Is there a gap in a qutrit chain with the moves 01 ↔ 10 and 02 ↔ 11?

Each site of an infinite chain has the states |0⟩, |1⟩, |2⟩, and H = Σhᵢ, where hᵢ acts on 2 consecutive sites as P₁ + P₂ + P₃, with orthogonal projectors on
P₁: 3|01⟩ − |10⟩
P₂: 3|02⟩ − |11⟩
P₃: the span of |12⟩, |20⟩, |21⟩
Bound Δ, the infimum of the positive spectrum over all finite defects and domain walls between zero-energy states.

All bounds are rounded outwards (lower ones down, upper ones up). The percentage width comes from the printed bounds, as does the percentage after “at least”, which is rounded down.

The moves conserve the count N(1) + 2N(2). Up to period 3, the repeating patterns on which no term acts are 0 and 2.

Upper bounds. H maps a finite defect in such patterns only to other shapes and positions of it, and any positive level among these is at least Δ (z is the Bloch phase per step, tried at ±1). A search of hundreds of defects for low levels gave these examples:
- …222 0 222… and …222 11 222… form a closed class, which stays in place. On it 10H = [[19,−3], [−3,21]]. Here the lowest level is (20 − √10)/10 ≤ 1.684.
- …222 000… cannot move. On it H = 1.
- …000 1 000… only hops, in steps of 1. On it 10H = 10 − 3z − 3z⁻¹. At z = 1 this is 2/5.

On 3 sites, h₁+h₂ splits the strings on which it acts into connected classes:
001 010 100: [[9,−3,0], [−3,10,−3], [0,−3,1]]/10, eigenvalues 0, 7/10, 13/10
002 011 020 101 110: [[9,−3,0,0,0], [−3,10,0,−3,0], [0,0,19,0,−3], [0,−3,0,10,−3], [0,0,−3,−3,2]]/10, characteristic polynomial (x − 1)(10000x⁴ − 40000x³ + 49100x² − 18200x + 729), eigenvalues 0.0454, 0.577, 1, 1.42, …
012 021 102 111: [[19,0,−3,0], [0,19,0,−3], [−3,0,10,−3], [0,−3,−3,2]]/10, characteristic polynomial (x − 1)(x − 2)(10x² − 20x + 1), eigenvalues (10 − 3√10)/10, 1, (10 + 3√10)/10, 2
022 112: [[9,−3], [−3,11]]/10, characteristic polynomial 10x² − 20x + 9, eigenvalues (10 − √10)/10, (10 + √10)/10
120 (and 2 more with this spectrum): 2
122 (and 3 more with this spectrum): 1
201 210 (and 1 more with this spectrum): [[19,−3], [−3,11]]/10, eigenvalues 1, 2

A short certificate, checked exactly, is M = 0.75{h₁,h₂} + 0.25{h₂,h₃} + {h₁,h₃} + ΣᵢΣ_P aᵢ(P) Pᵢ ≥ 0, where h = ΣP:
projector | a₁, a₂, a₃ | 1 − Σa
P₁ | 0.2, 0.6, 0.1 | 0.1
P₂ | 0.8, 0.06, 0.04 | 0.1
P₃ | 0.01, 0.84, 0.05 | 0.1
The anticommutators have total weight 1 at each distance up to 2, as in H², and farther terms commute and have products ≥ 0. So the translates of M add up to at most H² − 0.1H, and Δ ≥ 0.1.

Lower bounds. Let εₘ be the least nonzero level of m consecutive terms with open ends. Terms more than 1 apart commute, so their products are ≥ 0, and ‖h‖ ≤ 1. Squaring the block and adding its translates, as Knabe did, then gives Δ ≥ (mεₘ − 1)/(m − 1), which no length below makes positive. More flexibly, a semidefinite program makes Σᵢⱼhᵢhⱼ/(m − |i − j|) − γΣhᵢ/m + Y⊗1 − 1⊗Y ≥ 0 on the block, where Y acts on the excited states of m − 1 terms, within each class of strings that they connect. Over all translates Y cancels and only distant products are missing, so H² ≥ γH and Δ ≥ γ.
m | largest matrix | εₘ ≥ | in the class of | unknowns in Y | γ | seconds
2 | 5 | 0.0454 | 002 | 5 | fails (≈ −0.12) | 0.02
3 | 12 | 0.0454 | 0002 | 44 | 0.235 | 0.1
4 | 30 | 0.0454 | 00002 | 252 | 0.336 | 0.4
5 | 76 | 0.0454 | 000002 | 1552 | 0.399999 | 2
6 | 196 | 0.0454 | 0000002 | – | not run | 0.3

What mattered at m = 5. Each version of that inequality is limited by a worst block state (uncertified), whose products at distance 0, 1, … add up to about the best γ, in units of its energy. With Y = 0 it has 49, 50, 1, ≈0, ≈0% of its energy on successive terms, whereas Y forces equal shares.
version | % of its energy in the leading parts of h | products by distance | γ
Y = 0 | P₂: 50, P₃: 49, P₁: 1 | 1.000, −1.193, ≈0, ≈0, ≈0 | none
no products beyond distance 1 | P₃: 52, P₂: 44, P₁: 4 | 1.000, −0.885 | 0.114
full | P₁: 100 | 1.000, −0.600, ≈0, ≈0, ≈0 | 0.399999

So 0.399999 ≤ Δ ≤ 2/5, a width of under 0.001% of the upper bound. The level ε₆ ≤ 0.0455, with 49, 50, 1, ≈0, ≈0, ≈0% of its energy on successive terms, lies at least 88% below Δ: the ends put it inside the bulk gap.